Bose–Hubbard model on the zigzag chain at filling 1/2

Each site of the infinite zigzag chain (short bonds join i to i + 1, and long bonds i to i + 2) holds any number of bosons, n = b†b. A site has 2 short bonds and 2 long bonds.
H = −Σ_short K_ij − ½ Σ_long K_ij + Σ u_i, with K_ij = b_i†b_j + h.c. and u = n(n − 1).
Bound e, the lowest energy per site at mean density ⟨n⟩ = 1/2.

Bounds and percentage ranges are rounded outwards (lower ends down, upper ends up). Gaps and other percentages come from the printed numbers.

Anderson's bound writes H as a sum of overlapping cluster Hamiltonians h, each at least its lowest level. A chemical potential handles the density: replacing u by v = u + 2.1n shifts e by 1.05. Each h conserves N = Σ n, so small N can be diagonalized (levels at or near the minimum are rounded down, to certified floors). For the tail of large N, h is bounded by a sum of one-site floors, since ±K_ij ≤ n_i + n_j.
A short bond has h = −K₁₂ + (1/3)(v₁ + v₂). On |1, 1⟩, |2, 0⟩ (symmetrized) it is [1.4, −2; −2, 31/15]. For N = 0…2 the lowest levels are 0, −0.3001, −0.294. For whole n the floor is (1/3)n² − (19/30)n ≥ 0.3n − 0.6 on each end, so h ≥ 0.3N − 1.2, which is at least −0.3 from N = 3 on.
A long bond has 1/2 times the h of a short bond.
So e ≥ −1.05 − 0.3001 − 0.1501 ≥ −1.501.

For the star of bonds around a site, let h be 0.55u + 1.18n at the centre, plus the mean of 0.29u + 0.79n − K over its 2 short neighbours, plus the mean of 0.16u + 0.37n − 0.5K over its 2 long neighbours. For N = 0…5 the lowest levels are 0, −0.14, −0.2007, −0.2001, −0.145, −0.037, and none is below 0.123 from there to N = 8. For whole n the floor is 0.55n² − 0.87n ≥ 0.2n − 0.52 on the centre, 0.145n² − 0.25n ≥ 0.2n − 0.32 on each of 2 tips and 0.08n² − 0.145n ≥ 0.2n − 0.37 on each of 2 tips, so h ≥ 0.2N − 1.9, which is at least −0.1 from N = 9 on. The stars add up to H with u replaced by u + 2.34n, so e ≥ −1.17 − 0.2007 ≥ −1.371.

Trial states bound e from above. The best Gutzwiller product of one-site states that was found has probabilities P(0), P(1), … ≈ 0.572, 0.361, 0.063, 0.004, <0.001, … with |⟨b⟩| = 0.70. From its unrounded amplitudes, on-site energy 0.1544 and hopping −1.4599 give e ≤ −1.305. Products of clusters of 2 sites, holding 1/2 of the short bonds, give −1.309. Matrix-product states of bond dimension 2, 4, 8 and 12 give −1.332, −1.335, −1.336 and −1.336.

In the table, a cluster's bonds first have equal weights within a class, each with its share of its ends. Then each u, n and bond gets its own weight. The chemical potential is optimized for every entry. Sectors up to the listed N (lower for a row's smaller clusters) are certified one by one, on symmetric states, which hold the lowest level by Perron–Frobenius. A double star is a bond and every bond that touches it. A star's rim is the bonds among its tips. 'With all neighbours' adds every adjacent site, and all bonds among them. An asterisk means that the tail's floor is reached, so a higher N could do better. Gaps from the reweighted bounds to −1.336 are relative to T = 1.46, the size of the hopping energy in the matrix-product state.
clusters | sites | N ≤ | states in the largest sector | e ≥ (equal) | e ≥ (reweighted) | gap | seconds
bonds | 2, 2 | 24 | 13 | −1.501 | −1.501 | 11% | 0.1
triangles | 3 | 5 | 12 | −1.405 | −1.405 | 4.7% | 0.04
two triangles on one bond | 4 | 6 | 44 | −1.397 | −1.396 | 4.1% | 0.07
stars | 5 | 8 | 175 | −1.372 | −1.371 | 2.4% | 0.2
stars with their rims | 5 | 8 | 255 | −1.371 | −1.370 | 2.3% | 0.3
6 consecutive sites | 6 | 11 | 2184 | −1.369 | −1.366 | 2.1% | 1
double stars | 6, 7 | 15 | 27192 | −1.363 | −1.356 | 1.4% | 9
triangles with all neighbours | 7 | 12 | 9324 | −1.359 | −1.356 | 1.4% | 2
bonds with all neighbours | 6, 7 | 12 | 9324 | −1.363 | −1.356 | 1.4% | 4
8 consecutive sites | 8 | 17 | 173052 | −1.358 | −1.354 | 1.2% | 94
9 consecutive sites | 9 | 13 | 101850 | −1.353 | −1.350* | 0.96% | 25

For the 9 consecutive sites, leaving the weights of n, of u or of the bonds unoptimized gives −1.351, −1.352 or −1.352. With all weights free, also making equivalent sites agree on every P(n) up to n = 4 adds nothing visible. Thus −1.350 ≤ e ≤ −1.336, and the Gutzwiller bound is too high by 2.1% to 3.1% of T.

With the hopping scaled by s, using reweighted triangles with all neighbours:
s | e ≥ | Gutzwiller e ≤ | its largest |⟨b⟩|
1/4 | −0.287 | −0.255 | 0.64
1/2 | −0.631 | −0.588 | 0.68
3/4 | −0.990 | −0.942 | 0.69
5/4 | −1.725 | −1.672 | 0.70
3/2 | −2.095 | −2.040 | 0.70
2 | −2.839 | −2.782 | 0.70
As e is concave in s, the true hopping energy at s = 1 is at least (−2.839 + 1.336)/1 = −1.503 and at most (−1.336 + 0.631)/0.5 = −1.41.